Exactly solvable pieces for the SU(3) Heisenberg model on the pyrochlore lattice

SU(3) spins, each with three colours, sit on the infinite pyrochlore lattice (corner-sharing tetrahedra). Its 3D cell has four sites (A1 to A4), and A2(0,0,−1) is A2 shifted by (0,0,−1) cells. Each cell's twelve bonds are equivalent, with J = 1: A1–A2, A1–A2(0,0,−1), A1–A3, A1–A3(1,0,0), A1–A4, A1–A4(0,1,0), A2–A3, A2–A3(1,0,1), A2–A4, A2–A4(0,1,1), A3–A4, A3–A4(−1,1,0).
H = Σ J Pᵢⱼ counts each bond once, and Pᵢⱼ swaps two sites' colours. Bound the ground-state energy per site, e.

Decimal bounds are rounded outwards (lower ones down, upper ones up). Gaps and percentages come from the printed numbers.

Let p be the mean of ⟨P⟩ over the bonds. There are 3 bonds per site, so e = 3p. An operator inequality on a small piece, averaged over its symmetry copies, constrains p in any state. Minimizing e under such constraints gives a lower bound. A piece's sites are numbered as listed. The sum C of all swaps within a set equals Σ (column − row) over the boxes of its Young diagram, which has at most three rows, and subsets' diagrams combine by the Littlewood–Richardson rule. Diagrams are given by row lengths, in the order of the C terms.

Single bonds allow −1 ≤ p ≤ 1, so e ≥ −3, with the optimum p = −1.

Stars.
(a) On the six-arm star {A1, A2, A3, A4, A2(0,0,−1), A3(1,0,0), A4(0,1,0)}, P₁₂+P₁₃+P₁₄+P₁₅+P₁₆+P₁₇ = C(1…7) − C(2…7) has minimum −2, at [3,3,1] [3,3] (C = 1, 3), [4,2,1] [4,2] (C = 3, 5) and [5,1,1] [5,1] (C = 7, 9), and next −1. Its six bonds give 6p ≥ −2, which the last optimum's −6 violates.
By (a), e = (1/2)(6p) ≥ −1, now at p = −1/3.

Simplices.
(b) On the tetrahedron {A1, A2, A3, A4}, P₁₂+P₁₃+P₁₄+P₂₃+P₂₄+P₃₄ = C(1…4) has minimum −2, at [2,1,1], and next 0, at [2,2]. Its six bonds give 6p ≥ −2, which the last optimum's −2 just meets.
They gain nothing, as p = −1/3 still satisfies the one inequality kept for these pieces.

Complete multipartite pieces.
(c) On the square {A1, A2, A3, A4} (opposite corners first), P₁₃+P₁₄+P₂₃+P₂₄ = C(1…4) − C(3,4) − C(1,2) has minimum −2, at [2,1,1] [2] [1,1] (C = −2, 1, −1) and [2,2] [2] [2] (C = 0, 1, 1), up to swapping like groups of sites, and next 0, for example at [2,1,1] [1,1] [1,1] (C = −2, −1, −1). Its four bonds give 4p ≥ −2, which the last optimum's −4/3 satisfies.
They gain nothing, as p = −1/3 still satisfies the one inequality kept for these pieces.

Pieces with weighted inner bonds.
(d) On the 7-site piece {A1, A2, A3, A4, A2(0,0,−1), A3(1,0,0), A4(0,1,0)}, 3(P₁₂+P₁₃+P₁₄+P₁₅+P₁₆+P₁₇) + P₂₃+P₂₄+P₃₄+P₅₆+P₅₇+P₆₇ = 3C(1…7) − 3C(2…7) + C(5…7) + C(2…4) has minimum −6, at [3,2,2] [3,2,1] [2,1] [1³] (C = −1, 0, 0, −3), [3,3,1] [3,3] [2,1] [2,1] (C = 1, 3, 0, 0) and [4,2,1] [4,2] [2,1] [2,1] (C = 3, 5, 0, 0), up to swapping like groups of sites, and next −3. Its twelve bonds, counted with their weights, give 24p ≥ −6, which the last optimum's −8 violates.
By (d), e = (1/8)(24p) ≥ −3/4, now at p = −1/4.

Trial states give upper bounds.
A group of n sites, antisymmetrized in n colours, has P = −1 inside. Between groups of n and m sites with s colours in common, ⟨P⟩ = s/(nm).
Colour {A1, A4} with 1,2, {A2, A1(0,0,1)} with 1,3, {A3, A2(−1,0,−1)} with 2,3, {A2(0,0,1), A3(0,0,1)} with 2,3, {A4(0,0,1), A3(1,−1,1)} with 1,2 and {A1(0,0,2), A4(0,0,2)} with 1,3, and repeat by (1,0,0), (1,−2,1) and (0,1,1). Then p = (6 × (−1) + 30 × 1/4)/36 = 1/24, so e ≤ 1/8 = 0.125.
Colour {A1, A3, A4} with 1,2,3, {A2, A1(0,0,1), A3(1,0,1)} with 1,2,3, {A2(0,0,1), A3(1,0,2), A4(0,1,2)} with 1,2,3 and {A1(0,0,2), A2(0,0,2), A4(0,0,2)} with 1,2,3, and repeat by (1,0,0), (1,−2,1) and (0,1,1). Then p = (12 × (−1) + 24 × 1/3)/36 = −1/9, so e ≤ −1/3 < −0.3333.
Random colours have e = 1, and the second state gains 4/3 on that.

Each row keeps the pieces above it, except in the last column. Gaps run from the exact fractions above to the −1/3 of the second state, relative to that gain.
pieces added | inequalities kept for these pieces (the strongest for each left side) | e ≥ | gap | e ≥ from these and single bonds
single bonds | 2 | −3.0000 | 200% | −3.0000
stars | 1 | −1.0000 | 50% | −1.0000
simplices | 1 | −1.0000 | 50% | −1.0000
complete multipartite pieces | 1 | −1.0000 | 50% | −1.5000
pieces with weighted inner bonds | 2 | −0.7500 | 31% | −0.7500
The last column also rests on:
  for simplices, e = (1/2)(6p) ≥ −1
  for complete multipartite pieces, e = (3/4)(4p) ≥ −3/2
Of the inequalities kept in all rows together, one isn't printed above, as no bound in the table needs it.

So −0.7500 ≤ e ≤ −0.3333.

With unweighted pieces alone, the bound depends on the number of colours as follows:
colours | inequalities that decide | e ≥
3 | 6p ≥ −2 (six-arm star) | −1
4 | 6p ≥ −3 (six-arm star) | −3/2
5 | 6p ≥ −4 (six-arm star) | −2
6 | 6p ≥ −5 (six-arm star) | −5/2
8 | p ≥ −1 (bond) | −3